Gap at charge neutrality of a Dirac cone in a hexagonal superlattice with plane group p6mm

In the infinite plane, H = σ·p + U + mσz with p = −i∇ and

U = 0.1 C₂
m = 0.1 − 0.2 C₁
C₁ = cos x + cos y + cos(x − y)
C₂ = cos(3x − 2y) + cos(3x − y) + cos(2x − 3y) + cos(2x + y) + cos(x − 3y) + cos(x + 2y)

The coordinates are the phases of the reciprocal basis vectors b₁ and b₂, the second anticlockwise of the first, and energies are in units of ħ|b₁| times the cone's velocity. Reciprocal vectors G = (h, j) have integer entries, and |G|² = h² + hj + j². Number the bands in order as …, −1, 1, …, continuing from the bare cones. Bound Δ = min E₁(k) − max E₋₁(k).

Bounds, including those on ‖W‖ and |k| below, are rounded outwards (lower ones down, upper ones up). Percentages and bounds on Δ come from the printed numbers.

Subdivision and term-by-term estimates bound the two entries of W = U + mσz: −0.51 ≤ 0.1 − 0.2 C₁ + 0.1 C₂ ≤ 0.57 and −0.71 ≤ −0.1 + 0.2 C₁ + 0.1 C₂ ≤ 1.1. So ‖W‖ ≤ 1.1.

H has no lowest level, so a truncated matrix A gives no bound by itself. In the window |E| < 0.52, and for |k| ≤ 0.578, an omitted wave keeps a margin d = |G| − 0.578 − 1.1 − 0.52. If every d is positive, the omitted block of H − E has an inverse between ±1/d, even while W is being switched on. So by the Schur complement, with N states kept, bands −1 and 1 lie between levels N/2 and N/2 + 1 of A − R and the same levels of A + R, where R = Σ W|p⟩⟨p|W/d over the omitted states. A bound counts only if it falls inside the window. Where a coarse search puts the edges:

states | least d | E₋₁ at Γ, in A | certified | E₁ at Γ, in A | certified
14 | (√3 − 0.578) − 1.62 ≈ −0.47 | −0.0942 | no bound | 0.0942 | no bound
38 | (√7 − 0.578) − 1.62 ≈ 0.45 | −0.0945 | [−0.16, −0.03] | 0.0943 | [0.02, 0.17]
86 | (√13 − 0.578) − 1.62 ≈ 1.41 | −0.09352 | [−0.09365, −0.09339] | 0.09363 | [0.09350, 0.09376]
170 | (√25 − 0.578) − 1.62 ≈ 2.80 | −0.09353 | [−0.09355, −0.09351] | 0.09362 | [0.09360, 0.09364]

In A, E₋₁ is too low with 14 or 38 states, and E₁ is too high with 14 or 38 states. The lattice's symmetries, with the spin turned to match and time reversed for each reflection, leave 1/12 of the zone, a triangle with corners Γ = (0, 0), M = (1/2, 0) and K = (1/3, 1/3).

k | bare cones | E₋₁ | E₁
Γ | 0, 0 | [−0.094, −0.093] | [0.093, 0.094]
M | −0.50, 0.50 | [−0.407, −0.406] | [0.404, 0.405]
K | −0.58, 0.58 | [−0.449, −0.448] | [0.445, 0.446]

A is affine in k. On a triangle, the top Ritz value of A + R in the centre's states up to band −1 is convex, and so greatest at a corner. Six triangles give E₋₁ ≤ −0.078:

corners | top Ritz value there
Γ, (1/8, 0), (1/24, 1/24) | −0.078, −0.140, −0.113
(1/24, 1/24), (1/8, 0), (1/12, 1/12) | −0.111, −0.144, −0.160
(1/12, 1/12), (1/4, 0), (1/6, 1/6) | −0.159, −0.237, −0.276
(1/8, 0), (1/4, 0), (1/12, 1/12) | −0.147, −0.244, −0.155
(1/6, 1/6), M, K | −0.274, −0.383, −0.434
(1/4, 0), M, (1/6, 1/6) | −0.246, −0.400, −0.263

For E₁, add to A − R a large multiple of the projector on the centre's states up to band −1. By its rank, the least eigenvalue is still at most the level that bounds E₁. That is concave, and so least at a corner. Six triangles give E₁ ≥ 0.078:

corners | least eigenvalue there
Γ, (1/8, 0), (1/24, 1/24) | 0.078, 0.140, 0.113
(1/24, 1/24), (1/8, 0), (1/12, 1/12) | 0.112, 0.144, 0.160
(1/12, 1/12), (1/4, 0), (1/6, 1/6) | 0.159, 0.237, 0.276
(1/8, 0), (1/4, 0), (1/12, 1/12) | 0.147, 0.244, 0.155
(1/6, 1/6), M, K | 0.274, 0.381, 0.431
(1/4, 0), M, (1/6, 1/6) | 0.246, 0.399, 0.262

Conversely, E₋₁ ≥ −0.093550 at Γ and E₁ ≤ 0.093636 there too, so Δ ≤ 0.187186. The slack is the distance to that, as a share of its size. Now bisect the worst cell repeatedly, each half keeping its parent's bound if that is better.

triangles | max E₋₁ ≤ | min E₁ ≥ | Δ ≥ | slack | time
6 + 6 | −0.078 | 0.078 | 0.156 | 17% | 0.8 s
24 + 24 | −0.093516 | 0.093600 | 0.187116 | 0.037% | 3.4 s

So 0.187116 ≤ Δ ≤ 0.187186. Discarding the cells whose bounds rule them out puts the maximum within 0.0046 of Γ and the minimum within 0.0046 of Γ, up to symmetry.